Completing the square for a linear rotor in an axial field

(a) A linear rotor has H = L² + V with V = 6 cos²θ, in units of its rotational constant. E₀ is its lowest energy. Bound E₀ from below by factorizing H, and from above by a trial state.
(b) As in (a), with V = 16 cos²θ.

Bounds are rounded outwards (lower ones down, upper ones up). Gaps, and the percentages by which bounds miss, come from the rounded numbers as printed.

(a) The ground state has no node, so work among functions of θ alone. Here ∇²ψ = ψ″ + ψ′ cot θ, with weight sin θ. With c = cos θ ∈ [−1, 1], V = 6c².

For real W(θ), integrating ‖ψ′ + Wψ‖² by parts gives H = A†A + U, with A = d/dθ + W and U = V + div W − W², where div W = W′ + W cot θ. As A†A ≥ 0, E₀ ≥ inf U, and a number lies under U if the difference can be written with no negative term.

With W = ac sin θ, U = a²c⁴ + (−a² + 3a + 6)c² − a, and inf U is largest near a = −1.51. For W = −(3c/2) sin θ,
  div W = 3/2 − 9c²/2 and W² = 9c²/4 − 9c⁴/4
  U = 9c⁴/4 − 3c²/4 + 3/2
  U − 23/16 = 9c⁴/4 − 3c²/4 + 1/16 = (9/4)(c² − 1/6)² ≥ 0
so E₀ ≥ 23/16 = 1.4375.

With W = (bc³ + ac) sin θ, U = b²c⁸ + (2ab − b²)c⁶ + (a² − 2ab + 5b)c⁴ + (−a² + 3a − 3b + 6)c² − a, and inf U is largest near a = −1.55 and b = −0.431. For W = (−2c³/5 − 31c/20) sin θ,
  div W = −2c⁴ − 69c²/20 + 31/20 and W² = −4c⁸/25 − 27c⁶/25 − 93c⁴/80 + 961c²/400
  U = 4c⁸/25 + 27c⁶/25 − 67c⁴/80 + 59c²/400 + 31/20
  U − 1547/1000 = (c² − 3/8)²(4c⁴/25 + 6c²/5 + 13/1200) + (7/240)(c² − 9/40)² ≥ 0
so E₀ ≥ 1547/1000 = 1.547.

Upper bound. The mean energy of any trial state is at least E₀. Take ψ = 1 − 2c²/3, so that ψ′ = (4c/3) sin θ. Averaging over the normalized measure, ⟨cⁿ⁺²⟩/⟨cⁿ⟩ = (n + 1)/(n + 3) and odd moments vanish, so ⟨c²⟩ = 1/3, ⟨c⁴⟩ = 1/5 and ⟨c⁶⟩ = 1/7. Then
  norm = ⟨4c⁴/9 − 4c²/3 + 1⟩ = 4/45 − 4/9 + 1 = 29/45
  kinetic = ⟨−16c⁴/9 + 16c²/9⟩ = −16/45 + 16/27 = 32/135
  potential = ⟨8c⁶/3 − 8c⁴ + 6c²⟩ = 8/21 − 8/5 + 2 = 82/105
and E₀ ≤ (32/135 + 82/105)/(29/45) = 962/609 < 1.57964.

A more flexible state does better. Take ψ = 1 − 3c²/4 + 3c⁴/20, so that ψ′ = (3c/2 − 3c³/5) sin θ. With ⟨c⁸⟩ = 1/9 and ⟨c¹⁰⟩ = 1/11 as well,
  norm = ⟨9c⁸/400 − 9c⁶/40 + 69c⁴/80 − 3c²/2 + 1⟩ = 1/400 − 9/280 + 69/400 − 1/2 + 1 = 9/14
  kinetic = ⟨−9c⁸/25 + 54c⁶/25 − 81c⁴/20 + 9c²/4⟩ = −1/25 + 54/175 − 81/100 + 3/4 = 73/350
  potential = ⟨27c¹⁰/200 − 27c⁸/20 + 207c⁶/40 − 9c⁴ + 6c²⟩ = 27/2200 − 3/20 + 207/280 − 9/5 + 2 = 1543/1925
and E₀ ≤ (73/350 + 1543/1925)/(9/14) = 3889/2475 < 1.57132.

So 1.54700 ≤ E₀ ≤ 1.57132, a gap of 1.5% of the zero-point energy. Numerically (uncertified) E₀ ≈ 1.571156. On the same scale the lower bounds 1.43750 and 1.54700 miss it by 8.5% and 1.5%, and the upper bounds 1.57964 and 1.57132 by 0.54% and 0.010%. In the numerical state, and for the last W, ⟨A†A⟩ makes up 2% of E₀ − 1547/1000 and ⟨U − 1547/1000⟩ the other 98%.

(b) With c = cos θ ∈ [−1, 1], V = 16c².

With W = ac sin θ, U = a²c⁴ + (−a² + 3a + 16)c² − a, and inf U is largest near a = −3.02. For W = −3c sin θ,
  div W = 3 − 9c² and W² = 9c² − 9c⁴
  U = 9c⁴ − 2c² + 3
  U − 26/9 = 9c⁴ − 2c² + 1/9 = 9(c² − 1/9)² ≥ 0
so E₀ ≥ 26/9 > 2.8888.

With W = (bc³ + ac) sin θ, U = b²c⁸ + (2ab − b²)c⁶ + (a² − 2ab + 5b)c⁴ + (−a² + 3a − 3b + 16)c² − a, and inf U is largest near a = −3.12 and b = −1.24. For W = (−63c³/50 − 78c/25) sin θ,
  div W = −63c⁴/10 − 279c²/50 + 78/25 and W² = −3969c⁸/2500 − 15687c⁶/2500 − 234c⁴/125 + 6084c²/625
  U = 3969c⁸/2500 + 15687c⁶/2500 − 1107c⁴/250 + 857c²/1250 + 78/25
  U − 6207/2000 = (c² − 1/3)²(3969c⁴/2500 + 18333c²/2500 + 129/1250) + (453/2500)(c² − 1/6)² ≥ 0
so E₀ ≥ 6207/2000 = 3.1035.

Upper bound. Take ψ = 1 − c², so that ψ′ = 2c sin θ. Averaging over the normalized measure, ⟨cⁿ⁺²⟩/⟨cⁿ⟩ = (n + 1)/(n + 3) and odd moments vanish, so ⟨c²⟩ = 1/3, ⟨c⁴⟩ = 1/5 and ⟨c⁶⟩ = 1/7. Then
  norm = ⟨c⁴ − 2c² + 1⟩ = 1/5 − 2/3 + 1 = 8/15
  kinetic = ⟨−4c⁴ + 4c²⟩ = −4/5 + 4/3 = 8/15
  potential = ⟨16c⁶ − 32c⁴ + 16c²⟩ = 16/7 − 32/5 + 16/3 = 128/105
and E₀ ≤ (8/15 + 128/105)/(8/15) = 23/7 < 3.2858.

A more flexible state does better. Take ψ = 1 − 3c²/2 + 5c⁴/8, so that ψ′ = (3c − 5c³/2) sin θ. With ⟨c⁸⟩ = 1/9 and ⟨c¹⁰⟩ = 1/11 as well,
  norm = ⟨25c⁸/64 − 15c⁶/8 + 7c⁴/2 − 3c² + 1⟩ = 25/576 − 15/56 + 7/10 − 1 + 1 = 9587/20160
  kinetic = ⟨−25c⁸/4 + 85c⁶/4 − 24c⁴ + 9c²⟩ = −25/36 + 85/28 − 24/5 + 3 = 341/630
  potential = ⟨25c¹⁰/4 − 30c⁸ + 56c⁶ − 48c⁴ + 16c²⟩ = 25/44 − 10/3 + 8 − 48/5 + 16/3 = 213/220
and E₀ ≤ (341/630 + 213/220)/(9587/20160) < 3.1742.

So 3.1035 ≤ E₀ ≤ 3.1742, a gap of 2.2% of the zero-point energy. Numerically (uncertified) E₀ ≈ 3.17207. On the same scale the lower bounds 2.8888 and 3.1035 miss it by 8.9% and 2.2%, and the upper bounds 3.2858 and 3.1742 by 3.6% and 0.067%. In the numerical state, and for the last W, ⟨A†A⟩ makes up 6% of E₀ − 6207/2000 and ⟨U − 6207/2000⟩ the other 94%.